A stack of two layers of electrons

Fermions with the Coulomb interaction fill parallel planes, each with density 1/(πr_s²) and a neutralizing background in that plane, with no tunnelling. In Hartree units, we bound the ground-state energy per particle, ε, for d = 15, 50 and 80.

Layer | Height z | Charge | r_s | Flavours | Mass
1 | 0 | −1 | 30 | 4 | 0.5
2 | d | −1 | 30 | 4 | 5

Bounds on ε are rounded outwards (lower ones down, upper ones up). Gaps and the trial's gain come from the printed numbers.

A layer with ν flavours has kinetic energy at least t = 1/(ν m r_s²), and its Fermi sea has the exchange energy −8/(3π√ν r_s). From above, each layer is independently a sea, a polarized sea or a crystal (a polarized determinant of Gaussians on a triangular lattice). Let x be its share of the particles.

Layer | Share x | t | Exchange | Best state | Kinetic | Potential
1 | 1/2 | 0.000556 | −0.0141 | crystal | 0.00445 | −0.03313
2 | 1/2 | 0.0000556 | −0.0141 | crystal | 0.00117 | −0.03555
So Σxt = 0.00031 and ε ≤ −0.0315.

From below (Onsager, Lieb–Narnhofer), smear each charge of layer i, and its background, over a ball of radius Rᵢ, and let zᵢⱼ be the layers' distances. By Newton's theorem that can only lower repulsion. The smeared energy is positive, once the self-energies 3x/(5R) are added. A sheet's potential is −2πn|z|, so unsmearing the backgrounds costs xᵢ⟨|zᵢⱼ + h − h′| − zᵢⱼ⟩/r_s,j² for each ordered pair of layers, h and h′ being heights in their balls. Within a layer that's 18xR/(35r_s²). For hollow shells 3/5 and 18/35 become 1/2 and 2/3.

d = 15 | 1 | 2
R | 25 | 25
R/r_s | 0.83 | 0.83
self-energy | 0.01200 | 0.01200
own background | 0.00714 | 0.00714
The overlap 1–2 (25 + 25 > 15) costs 0.00325. So ε ≥ 0.00031 − 0.02400 − 0.01428 − 0.00325, which certifies −0.0413.

d = 50 | 1 | 2
R | 32 | 32
R/r_s | 1.1 | 1.1
self-energy | 0.00938 | 0.00938
own background | 0.00914 | 0.00914
The overlap 1–2 (32 + 32 > 50) costs 0.00002. So ε ≥ 0.00031 − 0.01876 − 0.01828 − 0.00002, which certifies −0.0368.

d = 80 | 1 | 2
R | 32 | 32
R/r_s | 1.1 | 1.1
self-energy | 0.00938 | 0.00938
own background | 0.00914 | 0.00914
No two layers' balls overlap. So ε ≥ 0.00031 − 0.01876 − 0.01828, which certifies −0.0368.

ε ≥ | d = 15 | d = 50 | d = 80
equal shells | −0.0432 (R = 20) | −0.0382 (R = 26) | −0.0382 (R = 26)
unequal shells | −0.0432 | −0.0382 | −0.0382
unequal balls | −0.0413 | −0.0368 | −0.0368
best gap/0.0318, the trial's gain over Σxt | 31% | 17% | 17%